The second electron miniband of a GaAs/AlGaAs superlattice with six layers in 33 nm

At zero in-plane momentum, an electron's envelope u(z) has H = −(d/dz) p (d/dz) + V, with p = (38.1/m) meV nm² for a relative mass m. These model layers repeat without end:

layer | material | d (nm) | V (meV) | m
1 | Al0.3Ga0.7As | 1.5 | 250 | 0.092
2 | GaAs | 10 | 0 | 0.067
3 | Al0.3Ga0.7As | 3.5 | 250 | 0.092
4 | Al0.1Ga0.9As | 10 | 85 | 0.075
5 | Al0.2Ga0.8As | 2 | 165 | 0.084
6 | GaAs | 6 | 0 | 0.067

Enclose miniband 2 for all Bloch vectors, in meV.

All bounds are rounded outwards (lower ones down, upper ones up). Widths, gaps and percentages come from the printed bounds.

A free (Neumann) cut lets u jump, so it can only lower the levels. A hard (Dirichlet) one forces u = 0, and can only raise them. Neither leaves any dependence on the Bloch vector. Cutting all six interfaces leaves boxes with levels V + p(jπ/d)², from j = 0 if free and j = 1 if hard. Here p ≈ 414.13, 568.7, 414.13, 508, 453.6, 568.7 and pπ²/d² ≈ 1817, 56.1, 334, 50.1, 1119, 156. Rounded outwards, the free levels start 0, 0, 56 and the hard ones 57, 136, 156.

Cutting through the middles of layers 1, 3 and 5 leaves three wells.

between layers | lowest free levels ≥ | lowest hard levels ≤
1 and 3 | 24.32, 101.67 | 36.12, 145.03
3 and 5 | 100.53 | 116.52
5 and 1 | 35.44, 171.87 | 87.06, 352.42

Sorted, these put miniband 2 in [35.44, 87.06] and miniband 3 above 100.53, which proves a gap between them.

Each level is certified by a count. A layer's solution with end values u and w gives ⟨H − E⟩ = a(u² + w²) − 2buw, where q = √(|E − V|/p), a = pq cot qd and b = pq/sin qd (hyperbolic if E < V). Adding these forms gives an exact Schur complement, a cyclic matrix in which neighbouring interfaces couple by −b (the last by +b if u is antiperiodic). So the levels below E number Σ ⌊qd/π⌋, over layers with E > V, plus that matrix's negative pivots (Wittrick–Williams).

By Floquet theory the bottom of miniband 2 is the second antiperiodic level. At E = 55.35, with p and q unrounded in the later columns:

layer | E − V | q | qd | a | b
1 | −194.65 | 0.6856 | 1.028 | 367.175 | 232.824
2 | 55.35 | 0.3120 | 3.120 | −8158.394 | 8160.322
3 | −194.65 | 0.6856 | 2.400 | 288.636 | 51.965
4 | −29.65 | 0.2416 | 2.416 | 124.701 | 22.092
5 | −109.65 | 0.4917 | 0.983 | 295.569 | 193.977
6 | 55.35 | 0.3120 | 1.872 | −55.097 | 185.771

From the interface before layer 1, the diagonal is 312.078, −7791.219, −7869.758, 413.337, 420.270, 240.472 and the corner entry 185.771. These rounded entries have pivots 312, −7965, 491, 408, 419, 0.12, of the same signs as the exact ones, so the count is 0 + 1 = 1 and the bottom is above 55.35.

The top of miniband 2 is the second periodic level. At E = 55.47:

layer | E − V | q | qd | a | b
1 | −194.53 | 0.6854 | 1.028 | 367.1226 | 232.8481
2 | 55.47 | 0.3123 | 3.123 | −9671.0765 | 9672.7072
3 | −194.53 | 0.6854 | 2.399 | 288.5543 | 51.9885
4 | −29.53 | 0.2411 | 2.411 | 124.4676 | 22.1571
5 | −109.53 | 0.4914 | 0.983 | 295.4980 | 194.0088
6 | 55.47 | 0.3123 | 1.874 | −55.5515 | 186.0897

From the interface before layer 1, the diagonal is 311.5711, −9303.9539, −9382.5222, 413.0219, 419.9656, 239.9465 and the corner entry −186.0897. These rounded entries have pivots 312, −9478, 489, 407, 419, −0.041, of the same signs as the exact ones, so the count is 0 + 2 = 2 and the top is below 55.47.

Bisecting on the same count gives the levels for each choice of cut:

cut at | bottom ≥ | top ≤ | excess over the last row's width | time
every interface | 0 | 136 | 1.2×10⁵% | –
every barrier | 35.44 | 87.06 | 4.7×10⁴% | 0.7 s
middle of layer 1 only | 44.2 | 65.6 | 1.9×10⁴% | 0.2 s on average
middle of layer 2 only | 30.4 | 107.1 | 7.0×10⁴% | –
middle of layer 3 only | 55.104 | 55.742 | 480% | –
middle of layer 4 only | 55.074 | 55.756 | 520% | –
middle of layer 5 only | 45.9 | 68.8 | 2.1×10⁴% | –
middle of layer 6 only | 50.6 | 106.2 | 5.0×10⁴% | –
no cut | 55.358 | 55.468 | – | 0.2 s

The free cut in layer 1 loses about 11 at the bottom. Adding γu² just after it and subtracting γu² just before it changes nothing in the uncut crystal, but makes the bound 51.604 at γ = −140, 55.094 at γ = −290 and 40.889 at γ = −570 meV nm. These γ are chosen from the uncut crystal's edge state, as about half, once and twice its p(du/dz)/u ≈ −287 there.

With no cut, the bottom is also at most 55.359 and the top at least 55.467, so the width lies in [0.108, 0.110]. Miniband 1 ends in [28.432, 28.433], so the gap below lies in [26.925, 26.927]. Miniband 3 starts in [107.044, 107.045], so the gap above lies in [51.576, 51.578].